6 to 103 fermions held together by a Yukawa potential

N identical fermions move in the three-dimensional continuum at zero total momentum, with H = Σpᵢ²/2m + Σv(rᵢⱼ) over all pairs and v(r) = −exp(−0.2r)/r. Units are ħ = m = 1. They have three spin states. Bound the bottom E of the spectrum when these hold 2 + 2 + 2, 4 + 4 + 4, 10 + 10 + 9 or 35 + 34 + 34 particles.

Bounds are rounded outwards (lower ones down, upper ones up), with each boson energy in the summary rounded up. Gaps come from the printed numbers.

Pairs. At zero total momentum H is the sum over pairs of ap² + v with a = 2/N (Hall–Post), so an even pair is above that operator's lowest even level, and an odd pair above its lowest odd one (0 if there is none). Even pairs outnumber odd ones by at most Σ(column − row) over the Young diagram whose columns are the spin populations.
Stars. H is also half the sum, over each choice of a central particle, of the others moving independently around it in ap² + v with a = 1/(N − 1) (Lévy-Leblond). They must fill its levels by Pauli's rule. Let Fₙ be the sum of the lowest n states; labels such as 1p count the levels within a partial wave. A spin state with n particles then contributes [(N − n)Fₙ + nFₙ₋₁]/2.
Upper bounds come from determinants of oscillator orbitals, the lowest being exp(−r²/2s), filled in the order x, y, z, xx, xy, xz, yy, …. With Q quanta, their internal kinetic energy is (Q + (3/2)(N − 1))/2s, and their potential energy is a sum of Talmi integrals Iₖ, the means of v in the densities r²ᵏ exp(−r²/2s). As v is concave in r², any tangent α + λr² lies above it, and that solvable problem bounds E from the same side (envelope theory).

N = 2 + 2 + 2. At a = 1/3 the even and odd levels are at least −0.5685 and −0.0430. The diagram gives 3, so at least 6 of the 15 pairs are odd, and E ≥ 9 × (−0.5685) + 6 × (−0.0430) ≥ −5.375. At a = 1/5 the lowest states are at or above −1.0615 (1s) and −0.1537 (2s), so E ≥ 6 F₂ + 3 F₁ = 6 × (−1.2152) + 3 × (−1.0615) ≥ −10.476. The determinant has Q = 3 and ⟨H⟩ = 5.25/s + (33/4)I₀ + (9/2)I₁ + (9/4)I₂. At s = 1.24, I₀, I₁, … ≈ −0.54763, −0.31785, −0.22908, so ⟨H⟩ ≈ 4.2339 − 6.4637 and E ≤ −2.229. The tangent at r = 3.47 has α ≈ −0.26591 and λ ≈ 0.010127, so E ≤ 15α + 10.5√(12λ) ≤ −0.328.

N = 4 + 4 + 4. At a = 1/6 the even and odd levels are at least −1.310 and −0.205. The diagram gives −6, so at least 36 of the 66 pairs are odd, and E ≥ 30 × (−1.310) + 36 × (−0.205) ≥ −46.68. At a = 1/11 the lowest states are at or above −2.556 (1s), −0.508 (2s) and −0.505 (1p ×3), so E ≥ 12 F₄ + 6 F₃ = 12 × (−4.074) + 6 × (−3.569) ≥ −70.31. The determinant has Q = 9 and ⟨H⟩ = 12.75/s + (93/4)I₀ + (63/2)I₁ + (45/4)I₂. At s = 0.424, I₀, I₁, … ≈ −1.0445, −0.64200, −0.48316, so ⟨H⟩ ≈ 30.07 − 49.94 and E ≤ −19.87. The tangent at r = 1.9 has α ≈ −0.6083 and λ ≈ 0.06879, so E ≤ 66α + 25.5√(24λ) ≤ −7.38.

N = 10 + 10 + 9. At a = 2/29 the even and odd levels are at least −3.430 and −0.720. The diagram gives −98, so at least 252 of the 406 pairs are odd, and E ≥ 154 × (−3.430) + 252 × (−0.720) ≥ −710. At a = 1/28 the lowest states are at or above −6.803 (1s), −1.559 (2s), −1.557 (1p ×3), −0.596 (3s), −0.595 (2p ×3) and −0.593 (1d ×5), so E ≥ 19 F₁₀ + 20 F₉ + 4.5 F₈ = 19 × (−16.007) + 20 × (−15.414) + 4.5 × (−14.819) ≥ −680. The determinant has Q = 43 and ⟨H⟩ = 42.5/s + (5497/64)I₀ + (2987/16)I₁ + (59/32)I₂ + (1491/16)I₃ + (2457/64)I₄. At s = 0.16, I₀, I₁, … ≈ −1.807, −1.146, −0.8829, −0.7334, −0.6343, so ⟨H⟩ ≈ 266 − 463 and E ≤ −197. The tangent at r = 1.31 has α ≈ −0.9581 and λ ≈ 0.2160, so E ≤ 406α + 85√(58λ) ≤ −88.

N = 35 + 34 + 34. At a = 2/103 the even and odd levels are at least −12.68 and −3.03. The diagram gives −1615, so at least 3434 of the 5253 pairs are odd, and E ≥ 1819 × (−12.68) + 3434 × (−3.03) ≥ −33470. At a = 1/102 the lowest states are at or above −25.31 (1s), −6.18 (2s, 1p ×3), −2.64 (3s, 2p ×3, 1d ×5), −1.41 (4s, 3p ×3, 2d ×5, 1f ×7) and −0.84 (5s, 4p ×3, 3d ×5), so E ≥ 34 F₃₅ + 86.5 F₃₄ + 34 F₃₃ = 34 × (−100.55) + 86.5 × (−99.71) + 34 × (−98.87) ≥ −15406. The determinant has Q = 307 and ⟨H⟩ = 230/s + ⟨V⟩. At s = 0.0406, ⟨H⟩ ≈ 5665 − 10392 and E ≤ −4727. The tangent at r = 0.799 has α ≈ −1.6853 and λ ≈ 0.96897, so E ≤ 5253α + 460√(206λ) ≤ −2353.

Summary. The first bound puts every pair in the even level. The gap is between the best lower bound and the upper one, relative to the size of the lower bound.
N | no Pauli rule | parity | stars | upper bound | gap
2 + 2 + 2 | −8.528 | −5.375 | −10.476 | −2.229 | 59% (parity)
4 + 4 + 4 | −86.46 | −46.68 | −70.31 | −19.87 | 57% (parity)
10 + 10 + 9 | −1393 | −710 | −680 | −197 | 71% (stars)
35 + 34 + 34 | −66609 | −33470 | −15406 | −4727 | 69% (stars)
Subtracting the energy of a Gaussian state of as many bosons proves that antisymmetry costs at least −5.375 + 6.828 = 1.453 for N = 6, −46.68 + 71.46 = 24.78 for N = 12, −680 + 1169 = 489 for N = 29 and −15406 + 56363 = 40957 for N = 103.